Four bosons on Haldane's sphere at 2l = 6 with V₀ and V₂ repulsion

N = 4 bosons share the 7 orbitals of one Landau level on a sphere, a finite shell with l = 3. That is the value 2l = 2 N − 2 of Laughlin's ν = 1/2 state. With n_m the number of pairs of angular momentum 2l − m (m even), and Haldane's pseudopotentials V_m as coefficients,
H = n₀ + 0.25 n₂.
Bound the ground-state energy E.

Bounds are rounded outwards (lower ones down, upper ones up), and the certificate's constant down. Gaps come from the printed numbers.

The 4 numbers n_m ≥ 0 sum to 6. Spread evenly over the pair states they give 3.268, the mean energy of all 210 states. The occupations 1002001 of the L_z orbitals give E ≤ 2.069. An unrestricted condensate (40 ms) gives E ≤ 2.644. The best vector in 18 occupation states (8 ms) gives E ≤ 1.108. Gaps to the best upper bound are given as shares of the 2.160 gained below that mean.

Minimizing ⟨H⟩ over mean n_m, under conditions that every state obeys, bounds E from below. The rank-k density multipole has the square G_k = 4 + 2 Σ R_k(m) n_m ≥ 0, where the 6j symbol in R_k(m) = 7(−1)^m{3 3 6−m; 3 3 k} makes it a polynomial in x = (6 − m)(7 − m)/24 − 1: R₁ = x, R₂ = (24 x² + x − 8)/15.
With G₁ alone, the minimum 1.071 has n₂ = 30/7 and n₄ = 12/7, where R₁ ≈ −0.167, −0.750 and G₁ = 0. Dually, with rounded multipliers, every V_m ≥ 0.3214 + 0.4286 R₁, and Σ R_k n_m ≥ −2, so E ≥ 6·0.3214 − 2·0.4286 ≥ 1.071.
Each row gives the bound, and the multipole that its minimum violates most, both from unrounded n_m.
conditions | E ≥ | gap | worst multipole | time
G_k, k ≤ 1 | 1.071 | 1.7% | all ≥ 0 | <1 ms

A rounded certificate for the full linear program subtracts
0.214 G₁
from H, leaving the constant −0.8560 and pair energies ≥ 0.3210. So E ≥ 6·0.3210 − 0.8560 ≥ 1.070. The best trial state's excess of 0.038 over that sits, by unrounded values, in n₆ (71%), n₀ (25%) and n₂ (4%). The unrounded certificate, which isn't printed, proves the stronger 1.071.

In all, 1.071 ≤ E ≤ 1.108, with the lower bound from the unrounded certificate.

The mean n_m at each optimum, and the structure factor from all the unrounded n_m (uncertified):
m | x | spread evenly | linear program | best trial
0 | 0.75 | 2.79 | 0 | 0.03
2 | −0.17 | 1.93 | 4.29 | 4.33
4 | −0.75 | 1.07 | 1.71 | 1.40
6 | −1.00 | 0.21 | 0 | 0.25
G_k/4 for k = 1, …, 6, linear program: 0, 0.20, 1.50, 1.62, 1.91, 1.45.
Best trial: 0.00, 0.27, 1.35, 1.84, 1.72, 1.52.

With the same H and other fluxes:
2l | E ≥ | E ≤
4 | 2.142 | 2.343
5 | 1.480 | 1.848
6 | 1.071 | 1.108
7 | 0.750 | 0.914
The cusp E(5) + E(7) − 2E(6) lies between 0.014 and 0.620, so it is positive.